Adsorbed layer on the Lieb lattice, with a hard core, V₂, V₃′, ε_A and ε_B

The infinite Lieb lattice consists of the integer points (x, y) with no odd coordinate (type A) or one (type B), with metric R² = x² + y². Each site has an occupation n = 0 or 1, and H = Σ V nᵢnⱼ, counting each pair once, with couplings labelled by symmetry class. No two particles may form a pair of class 1. A particle also costs ε_A on type A and ε_B on type B. The particles model adatoms on the top (A) and bridge (B) sites of an fcc(100) face, ignoring any lower symmetry of the substrate.

class | R² | example | pairs per site
1 | 1 | (0,0) to (1,0), A–B | 4/3
2 | 2 | (1,0) to (0,1), B–B | 4/3
3′ | 4 | (−1,0) to (1,0), B–B, a site at its midpoint | 2/3

Bound the least energy per site E₀ at each coverage θ from 0 to close packing, for (V₂, V₃′, ε_A, ε_B) = (5, 3, 4, 0), (10, 6, 3, 0) and (20, 3, 0, 4).

With spatial averages θ = ⟨n⟩ and P = ⟨nᵢnⱼ⟩, the energy per site is E = (4/3)V₂P₂ + (2/3)V₃′P₃′ + (1/3)ε_A θ_A + (2/3)ε_B θ_B. An inequality that holds in every state of a small cluster can be averaged over all the cluster's symmetry images. That makes it a linear constraint on these moments in any configuration, periodic or not. Below, a, b, c, … are the values on a cluster's sites, in order, and brackets give the classes of their pairs. Coexisting domains of two structures attain the chord between their points (θ, E). Kanamori's method proves a chord to be E₀ by writing E minus the chord as a sum of nonnegative terms. Overall θ = (θ_A + 2θ_B)/3.

For (5, 3, 4, 0), E = (4/3)θ_A + (20/3)P₂ + 2P₃′. A search of periodic cells suggests these structures, with moments (θ_A, θ_B, P₂, P₃′):
I: the empty lattice; (0, 0, 0, 0); θ = 0, E = 0
II: particles only at (0,1), with periods (2,2), (2,−2) (6-site √2×√2 cell); (0, 1/4, 0, 0); θ = 1/6, E = 0
III: particles only where y ≡ 1 mod 2 (3-site cell); (0, 1/2, 0, 1/2); θ = 1/3, E = 1
IV: particles only at (1,0), (0,1), (1,2), with periods (2,2), (2,−2) (6-site √2×√2 cell); (0, 3/4, 1/2, 1/2); θ = 1/2, E = 13/3
V: vacancies on type A and particles on type B; (0, 1, 1, 1); θ = 2/3, E = 26/3

Chord I–II is exact, as E = (4/3)θ_A + (20/3)P₂ + 2P₃′ ≥ 0.
On the centred square a (0,−1), b (−1,0), c (0,0), d (1,0), e (0,1) [types BBABB; ac, bc, cd, ce excluded; ab, ad, be, de in class 2; ae, bd in 3′], the integer N = a+b+c+d+e has ⟨N⟩ = θ_A + 4θ_B and ⟨N²⟩ = θ_A + 4θ_B + 8P₂ + 4P₃′, so (N−1)(N−2) ≥ 0 gives L₁ = 1 − θ_A − 4θ_B + 4P₂ + 2P₃′ ≥ 0.
Chord II–III is exact, as E − (6θ − 1) = L₁ + (1/3)θ_A + (8/3)P₂ ≥ 0.
On the right triangle a (0,0), b (1,0), c (0,1) [types ABB; ab, ac excluded; bc in 2], (a+b+c−1)(a+b+c−2) ≥ 0 gives L₂ = 1 − θ_A − 2θ_B + P₂ ≥ 0.
On the sites of L₁, N = a+b+2c+d+e has ⟨N⟩ = 2θ_A + 4θ_B and ⟨N²⟩ = 4θ_A + 4θ_B + 8P₂ + 4P₃′, so (N−2)(N−3) ≥ 0 gives L₃ = 3 − 3θ_A − 8θ_B + 4P₂ + 2P₃′ ≥ 0.
Chord III–IV is exact, as E − (20θ − 17/3) = (8/3)L₂ + L₃ + (1/3)θ_A ≥ 0.
On (−1,0), (0,0), (1,0) [types BAB; ab, bc excluded; ac in 3′], (a+b+c−1)(a+b+c−2) ≥ 0 gives L₄ = 1 − θ_A − 2θ_B + P₃′ ≥ 0.
Chord IV–V is exact, as E − (26θ − 26/3) = (20/3)L₂ + 2L₄ + (4/3)θ_A ≥ 0.
Also 2/3 − θ = (1/3)L₂ + (1/3)(1 − P₂), so V is close-packed.

So at chemical potential μ the ground state has θ = 1/6 for 0 < μ < 6, θ = 1/3 for 6 < μ < 20 and θ = 1/2 for 20 < μ < 26. A linear program at fixed θ also bounds E₀, starting from the range that the one-site moments leave each term alone (Fréchet's inequalities). The table gives its bound at the θ of II, III, IV and V as larger clusters are admitted, and the worst gap there, relative to |E| = 26/3 of V.

θ | 1/6 | 1/3 | 1/2 | 2/3 | gap
each term alone (Fréchet) | 0 | 0 | 2/3 | 4/3 | 85%
plus L on ≤ 3 sites | 0 | 0 | 13/3 | 26/3 | 12%
plus L on ≤ 5 sites | 0 | 1 | 13/3 | 26/3 | 0

For (10, 6, 3, 0), E = θ_A + (40/3)P₂ + 4P₃′. The candidates are:
I: θ = 0, E = 0
II: θ = 1/6, E = 0
VI: particles on type A and vacancies on type B; (1, 0, 0, 0); θ = 1/3, E = 1
IV: θ = 1/2, E = 26/3
V: θ = 2/3, E = 52/3

Chord I–II is exact, as E = θ_A + (40/3)P₂ + 4P₃′ ≥ 0.
Chord II–VI is exact, as E − (6θ − 1) = L₁ + (28/3)P₂ + 2P₃′ ≥ 0.
Chord VI–IV is exact, as E − (46θ − 43/3) = (28/3)L₂ + L₃ + 2L₄ ≥ 0.
Chord IV–V is exact, as E − (52θ − 52/3) = (40/3)L₂ + 4L₄ + θ_A ≥ 0.
So θ = 1/6 for 0 < μ < 6, θ = 1/3 for 6 < μ < 46 and θ = 1/2 for 46 < μ < 52.

For (20, 3, 0, 4), E = (8/3)θ_B + (80/3)P₂ + 2P₃′. The candidates are:
I: θ = 0, E = 0
VI: θ = 1/3, E = 0
V: θ = 2/3, E = 94/3

Chord I–VI is exact, as E = (8/3)θ_B + (80/3)P₂ + 2P₃′ ≥ 0.
On (−1,0), (1,0) [types BB; in class 3′], L₅ = ⟨a(1−b)⟩ = θ_B − P₃′ ≥ 0.
Chord VI–V is exact, as E − (94θ − 94/3) = (80/3)L₂ + (14/3)L₄ + (8/3)L₅ ≥ 0.
So θ = 1/3 for 0 < μ < 94.

The searches whose results were kept took under 0.01 s, with candidate clusters and inequalities already listed.